Is there a gap in a four-state chain with the moves 03 ↔ 11 and 23 ↔ 32?

Each site of an infinite chain has the states |0⟩, |1⟩, |2⟩, |3⟩, and H = Σhᵢ, where hᵢ acts on 2 consecutive sites as P₁ + P₂ + P₃, with orthogonal projectors on
P₁: |03⟩ − 3|11⟩
P₂: 3|23⟩ − |32⟩
P₃: |13⟩
Bound Δ, the infimum of the positive spectrum over all finite defects and domain walls between zero-energy states.

All bounds are rounded outwards (lower ones down, upper ones up). The percentage width comes from the printed bounds.

The moves conserve the counts N(2) and N(1) + 2N(3). Up to period 3, the repeating patterns on which no term acts are 0, 2, 3, 01, 02, 12, 001, 002, 012, 021, 022 and 122.

Upper bounds. H maps a finite defect in such patterns only to other shapes and positions of it, and any positive level among these is at least Δ. A search of hundreds of defects for low levels gave these examples:
- …000 333… and …000 11 333… form a closed class, which stays in place. On it 10H = [[1,−3], [−3,19]]. Here the lowest level is (10 − 3√10)/10 ≤ 0.05132.
- …000 233 000…, …000 323 000…, …000 332 000…, …000 1123 000… and …000 1132 000… form a closed class, which stays in place. On it 10H = [[9,−3,0,0,0], [−3,11,−3,−3,0], [0,−3,2,0,−3], [0,−3,0,18,−3], [0,0,−3,−3,20]]. Here the lowest level is at most 0.04665.
- …000 30303 000… belongs to a closed class of 13 shapes, which stays in place. Here there is 1 zero mode, and the next level is at most 0.04562.

On 3 sites, h₁+h₂ splits the strings on which it acts into connected classes:
003 011 (and 5 more with this spectrum): [[1,−3], [−3,9]]/10, eigenvalues 0, 1
013 (and 5 more with this spectrum): 1
023 032 112: [[9,−3,0], [−3,2,−3], [0,−3,9]]/10, eigenvalues 0, 9/10, 11/10
031 103 111: [[1,0,−3], [0,1,−3], [−3,−3,18]]/10, eigenvalues 0, 1/10, 19/10
033 113: [[1,−3], [−3,19]]/10, characteristic polynomial 10x² − 20x + 1, eigenvalues (10 − 3√10)/10, (10 + 3√10)/10
123 132: [[9,−3], [−3,11]]/10, characteristic polynomial 10x² − 20x + 9, eigenvalues (10 − √10)/10, (10 + √10)/10
223 232 322 (and 1 more with this spectrum): [[9,−3,0], [−3,10,−3], [0,−3,1]]/10, eigenvalues 0, 7/10, 13/10

Lower bounds. Let εₘ be the least nonzero level of m consecutive terms with open ends. Terms more than 1 apart commute, so their products are ≥ 0, and ‖h‖ ≤ 1. Squaring the block and adding its translates, as Knabe did, then gives Δ ≥ (mεₘ − 1)/(m − 1), which no length below makes positive. More flexibly, a semidefinite program makes Σᵢⱼhᵢhⱼ/(m − |i − j|) − γΣhᵢ/m + Y⊗1 − 1⊗Y ≥ 0 on the block, where Y acts on the excited states of m − 1 terms, within each class of strings that they connect. Over all translates Y cancels and only distant products are missing, so H² ≥ γH and Δ ≥ γ.
m | largest matrix | εₘ ≥ | in the class of | unknowns in Y | γ | seconds
2 | 3 | 0.0513 | 033 | 3 | fails (≈ −0.80) | 0.02
3 | 6 | 0.0466 | 0233 | 30 | fails (≈ −0.10) | 0.07
4 | 10 | 0.0460 | 02233 | 211 | 0.0169 | 1
5 | 20 | 0.0456 | 030303 | 1291 | 0.0169 | 8

What mattered at m = 5. Each version of that inequality is limited by a worst block state (uncertified), whose products at distance 0, 1, … add up to about the best γ, in units of its energy. With Y = 0 it has 12.5, 25.0, 25.0, 25.0, 12.5% of its energy on successive terms (averaged over degenerate states), whereas Y forces equal shares.
version | % of its energy in the leading parts of h | products by distance | γ
Y = 0 | P₁: 50, P₃: 50 | 1.000, −1.186, ≈0, ≈0, ≈0 | none
no products beyond distance 1 | P₁: 74, P₃: 26 | 1.000, −1.308 | none
full | P₁: 100 | 1.0000, −1.1313, 0.1482, ≈0, ≈0 | 0.0169

So 0.0169 ≤ Δ ≤ 0.04562, a width of 63% of the upper bound.